Finite-size gap criteria for a 6-state chain with a matrix-product ground state

On an infinite chain with the states |0⟩, |1⟩, |2⟩, |3⟩, |4⟩, |5⟩, Ω has amplitudes ⋯A(s₁)A(s₂)⋯, where
A(0) = [[0,1,0], [0,0,−2], [0,0,0]]
A(1) = [[0,0,2], [0,0,0], [0,0,0]]
A(2) = [[0,0,0], [0,0,0], [1,0,0]]
A(3) = [[2,0,0], [0,1,0], [0,0,2]]
A(4) = [[0,0,0], [1,0,0], [0,−2,0]]
A(5) = [[1,0,0], [0,2,0], [0,0,1]]
In H = Σhᵢ, each h projects 2 adjacent sites on the kernel of their density matrix in Ω. Bound the bulk gap Δ.

All bounds are rounded outwards (lower ones down, upper ones up). The percentage width comes from the printed bounds, as does the factor after “at least”, which is rounded down.

The entries of A(s₁)A(s₂) give the 2-site states that occur in Ω:
(1,1): |04⟩ + 2|12⟩ + 4|33⟩ + 2|35⟩ + 2|53⟩ + |55⟩
(1,2): |03⟩ + 2|05⟩ − 4|14⟩ + 2|30⟩ + |50⟩
(1,3): −2|00⟩ + 4|13⟩ + 2|15⟩ + 4|31⟩ + 2|51⟩
(2,1): −2|02⟩ + |34⟩ + 2|43⟩ + |45⟩ + 2|54⟩
(2,2): 4|04⟩ + |33⟩ + 2|35⟩ + |40⟩ + 2|53⟩ + 4|55⟩
(2,3): −4|03⟩ − 2|05⟩ − 2|30⟩ + 2|41⟩ − 4|50⟩
(3,1): 2|23⟩ + |25⟩ + 2|32⟩ − 2|44⟩ + |52⟩
(3,2): |20⟩ − 4|34⟩ − 2|43⟩ − 4|45⟩ − 2|54⟩
(3,3): 2|21⟩ + 4|33⟩ + 2|35⟩ + 4|40⟩ + 2|53⟩ + |55⟩
They span 9 of 36 dimensions. Products of length 2 span all 3×3 matrices and 3 sites have exactly 9 zero-energy states. So on any longer stretch those differ only by their end indices, and Ω is the infinite chain's only one. The range of h is the orthogonal complement, spanned by these vectors:
|01⟩; |10⟩; |11⟩; |22⟩; |24⟩; |42⟩
|00⟩ + |15⟩; |00⟩ + |51⟩; |13⟩ − |31⟩; |13⟩ − |15⟩ − |51⟩
|34⟩ − |45⟩; |43⟩ − |54⟩; |02⟩ + 2|20⟩ + |43⟩; 2|02⟩ − 2|20⟩ − |34⟩ + 2|43⟩ − |45⟩ + |54⟩
|03⟩ − |50⟩; |05⟩ − |30⟩; |05⟩ + |14⟩ + |30⟩ + 2|41⟩; |03⟩ − 2|05⟩ − |14⟩ − |30⟩ + |41⟩ + |50⟩
|35⟩ − |53⟩; 2|12⟩ − |33⟩ + |40⟩; 2|04⟩ + |21⟩ − 2|55⟩; |12⟩ + 3|21⟩ − |33⟩ + |35⟩ − |40⟩; 2|33⟩ − 2|35⟩ − 3|53⟩ + 2|55⟩
|23⟩ − |32⟩; |23⟩ + |44⟩; |25⟩ − |52⟩; |23⟩ − |25⟩ − |52⟩

H² is H plus anticommutators, and only those of overlapping terms can be negative. Projectors obey {h₁,h₂} ≥ −c(h₁ + h₂), where c² is the largest eigenvalue x < 1 of h₁h₂. Its distinct blocks with such an x above 0:
On the 16 states connected to |000⟩ h₁ and h₂ have ranks 13 and 13; (x − 1)¹⁰(2981682x³ − 1372307x² + 176527x − 5000) = 0; x = 0.2510
On the 8 states connected to |001⟩ h₁ and h₂ have ranks 7 and 7; (121x − 25)(x − 1)⁶ = 0; x = 25/121
On the 38 states connected to |002⟩ h₁ and h₂ have ranks 26 and 26; x = 0.3472
On the 27 states connected to |003⟩ h₁ and h₂ have ranks 20 and 20; x = 0.5067
On the 33 states connected to |004⟩ h₁ and h₂ have ranks 23 and 23; x = 0.3893
On the 16 states connected to |022⟩ h₁ and h₂ have ranks 13 and 13; (x − 1)¹⁰(4955076x³ − 2094121x² + 166976x − 2500) = 0; x = 0.3232
On the 33 states connected to |023⟩ h₁ and h₂ have ranks 23 and 23; x = 0.4084
On the 27 states connected to |024⟩ h₁ and h₂ have ranks 20 and 20; x = 0.4488
On the 8 states connected to |223⟩ h₁ and h₂ have ranks 7 and 7; (196x − 25)(x − 1)⁶ = 0; x = 25/196
So c ≤ 0.712: H² ≥ (1 − 2c)H has coefficient −0.424 and fails.

Finite-size criteria. Let εₘ be the least nonzero level of m consecutive terms. Here ε₃ ≥ 0.2360, so for weights wⱼ the translates of (Σwⱼhⱼ)² sum to at least ε₃(Σwⱼ)²H/3, by Cauchy–Schwarz. That sum counts the products of terms n apart with weight qₙ = Σwⱼwⱼ₊ₙ. Compared with q₁H², it lacks only products of commuting terms, which are ≥ 0, and h² = h bounds its excess.
Knabe's flat weights: w = (1, 1, 1), q = (3, 2, 1), so 2H² + H ≥ (3²/3)·0.2360H, which is empty unless ε₃ > 1/3.
Gosset and Mozgunov's j(m + 1 − j): w = (3, 4, 3), q = (34, 24, 9), so 24H² + 10H ≥ (10²/3)·0.2360H, which is empty unless ε₃ > 3/10.

The transfer map E(X) = ΣA(s)XA(s)ᵀ is [[5,1,4], [1,5,4], [1,4,5]] on X₁₁,X₂₂,X₃₃, [[4,−2], [−2,4]] on X₁₂,X₂₃ (likewise transposed) and 5 on X₁₃ (likewise transposed). From (x − 1)(x − 2)²(x − 4)(x − 5)²(x − 6)²(x − 10) = 0 its top eigenvalue is λ = 10, with left eigenvector L = diag(3, 7, 8) and right R = diag(1, 1, 1). The next in modulus is 6, so the correlation length is 1.96.

One site has density matrix [[31,0,0,0,0,0], [0,12,0,0,0,0], [0,0,8,0,0,0], [0,0,0,51,0,36], [0,0,0,0,39,0], [0,0,0,36,0,39]]/180. A single mode Σₓe^(ikx)(Oₓ − ⟨O⟩)Ω is orthogonal to Ω, so Δ is at most its energy f/S, where f and S are the Fourier sums over all x of ⟨O₀†HOₓ⟩ and of the connected Cₓ = ⟨O₀†Oₓ⟩. The 9 best distinct bounds from the |s⟩⟨t| (all of these have ⟨O⟩ = 0), with k the best multiple of π/2 or π/3 for each O:
O | C₀, C₁, C₂ | f | k | S | Δ ≤
|0⟩⟨1| | 1/15, 0, 1/375 | 0.07947 − (206/8325) cos k | 0 | 1/12 | 0.657
|3⟩⟨0| | 31/180, 31/900, 9/500 | 0.1832 − 0.03333 cos k | 0 | 59/180 | 0.458
|3⟩⟨1| | 1/15, 2/75, 1/75 | 0.0604 + 0.00339 cos k | 0 | 13/75 | 0.369
|3⟩⟨2| | 2/45, 4/225, 2/225 | 0.0401 + 0.00226 cos k | 0 | 26/225 | 0.367
|3⟩⟨4| | 13/60, 13/300, 13/500 | 0.2393 − 0.04374 cos k | 0 | 13/30 | 0.452
|4⟩⟨2| | 2/45, 0, 2/1125 | 0.051220 − 0.017554 cos k | 0 | 1/18 | 0.606
|4⟩⟨3| | 17/60, 13/300, 13/500 | 0.3394 − 0.03659 cos k | 0 | 1/2 | 0.606
|4⟩⟨5| | 13/60, 13/300, 19/750 | 0.2463 − 0.01602 cos k | 0 | 103/240 | 0.537
|5⟩⟨0| | 31/180, 31/900, 31/1500 | 0.2196 − 0.0004838 cos k | 0 | 31/90 | 0.637
Optimizing a plane wave of one tensor B that replaces the A's on 1, 2 sites (45, 270 parameters, 0.2 s) gives Δ ≤ 0.1000, 0.0962 at k = 0.

The lower bounds from each length follow, but no length makes a finite-size criterion positive. A semidefinite program also finds a γ for which H² − γH splits into positive m-term pieces and positive distant products, so Δ ≥ γ.
m | largest matrix | εₘ ≥ | unknowns in the program | γ | seconds
2 | 38 | 0.2881 | 61 | fails (≈ −0.12) | 0.08
3 | 196 | 0.2360 | 2678 | 0.0610 | 8

So 0.0610 ≤ Δ ≤ 0.0962, a width of 37% of the upper bound. The level ε₃ exceeds Δ by a factor of at least 2.4.